Magnetization steps of spins 3/2 on a closed ladder of 3 rungs with crossed diagonals

All 6 sites have spin s = 3/2. H = Σ J Sᵢ·Sⱼ over 15 bonds:
J = 1 on 1–2, 1–3, 1–4, 1–5, 1–6, 2–3, 2–4, 2–5, 2–6, 3–4, 3–5, 3–6, 4–5, 4–6, 5–6
Bound the lowest energy E(S) of each total spin. With M the total Sᶻ, which M are provably the ground state's in H − hM?

Bounds on E(S) are rounded outwards (lower ones down, upper ones up). Gaps, steps and percentages come from the printed numbers.

The polarized state has E(9) = 15×2.25 = 33.75. A magnon Σ uᵢS⁻ᵢ lowers this by ε if εuᵢ = Σⱼ J sⱼ(uᵢ − uⱼ). Here Σⱼ J sⱼ is 7.5 on every site, which leads to ε(ε − 9)⁵ = 0. The largest ε is 9 (5-fold). With each spin split into 2s spins 1/2, magnons are bosons whose hard cores and SᶻSᶻ repulsion (J > 0) only raise the energy, so E(9 − k) ≥ 33.75 − 9k, and ε is the saturation field. A mode with this ε has u = 1 on {1} and −1 on {2}, and 0 elsewhere.

For S = 1, split H − M into solvable pieces, whose minima add up to a lower bound. S(A) sums the spins on the sites A. M′ is a piece's own M:
  0.5 S(1…6)² − M′ is least at spin 0: 0.5×0 − 1×0 = 0
The pieces' fields total 1 on every site. Subtract the squares' s(s+1) terms, 11.25. The sum is −11.25, so at M = S, E(S) ≥ −11.25 + S.

A moment bound minimizes ⟨H⟩ requiring only ⟨O†O⟩ ≥ 0 for spin polynomials O of a given degree (at degree 3, scalars and vectors on connected sites), and that S² acts as S(S+1) in the moments used. From degree 2 it also uses two facts about a sector's lowest state: ⟨[H, Sᵢ·Sⱼ×Sₖ]⟩ = 0, and ⟨[O, [H, O]]⟩ ≥ 0 for O = Σ c Sᵢ·Sⱼ. At S = 1 the sizes are 1 (<0.1 s), 4 (<0.1 s) and 12 (<0.1 s) moments. Certified bounds on E(S), with the pieces retuned for each S:
S | multiplets | magnons ≥ | pieces ≥ | degree 1 ≥ | degree 2 ≥ | degree 3 ≥ | trial ≤
8 | 5 | 24.750 | 24.750 | 24.749 | 24.749 | 24.749 | 24.750
7 | 15 | 15.750 | 16.750 | 16.749 | 16.749 | 16.749 | 16.751
6 | 35 | 6.750 | 9.750 | 9.749 | 9.749 | 9.749 | 9.751
5 | 64 | −2.250 | 3.750 | 3.749 | 3.749 | 3.749 | 3.751
4 | 96 | −11.250 | −1.250 | −1.251 | −1.251 | −1.251 | −1.249
3 | 120 | −20.250 | −5.250 | −5.251 | −5.251 | −5.251 | −5.249
2 | 120 | −29.250 | −8.250 | −8.251 | −8.251 | −8.251 | −8.249
1 | 90 | −38.250 | −10.250 | −10.251 | −10.251 | −10.251 | −10.249
0 | 34 | −47.250 | −11.250 | −11.251 | −11.251 | −11.251 | −11.249

Relative to the spectrum's width, about 33.75 + 11.249 = 44.999, the worst gaps to the trial energies are 80% for magnons (at S = 0), mere rounding for pieces, mere rounding for degree 1, mere rounding for degree 2 and mere rounding for degree 3.

M = S is lowest wherever its trial energy − hS is below the lower bound − hS′ of every other spin S′. That proves these steps below saturation:
  M = 0 between h = 0 and −10.25 + 11.249 = 0.999
  M = 1 between h = −10.249 + 11.25 = 1.001 and −8.25 + 10.249 = 1.999
  M = 2 between h = −8.249 + 10.25 = 2.001 and −5.25 + 8.249 = 2.999
  M = 3 between h = −5.249 + 8.25 = 3.001 and −1.25 + 5.249 = 3.999
  M = 4 between h = −1.249 + 5.25 = 4.001 and 3.75 + 1.249 = 4.999
  M = 5 between h = 3.751 + 1.25 = 5.001 and 9.75 − 3.751 = 5.999
  M = 6 between h = 9.751 − 3.75 = 6.001 and 16.75 − 9.751 = 6.999
  M = 7 between h = 16.751 − 9.75 = 7.001 and 24.75 − 16.751 = 7.999
  M = 8 between h = 24.75 − 16.75 = 8 and 33.75 − 24.75 = 9
The widest of these, at 8/9 of the full M, spans 11% of the saturation field.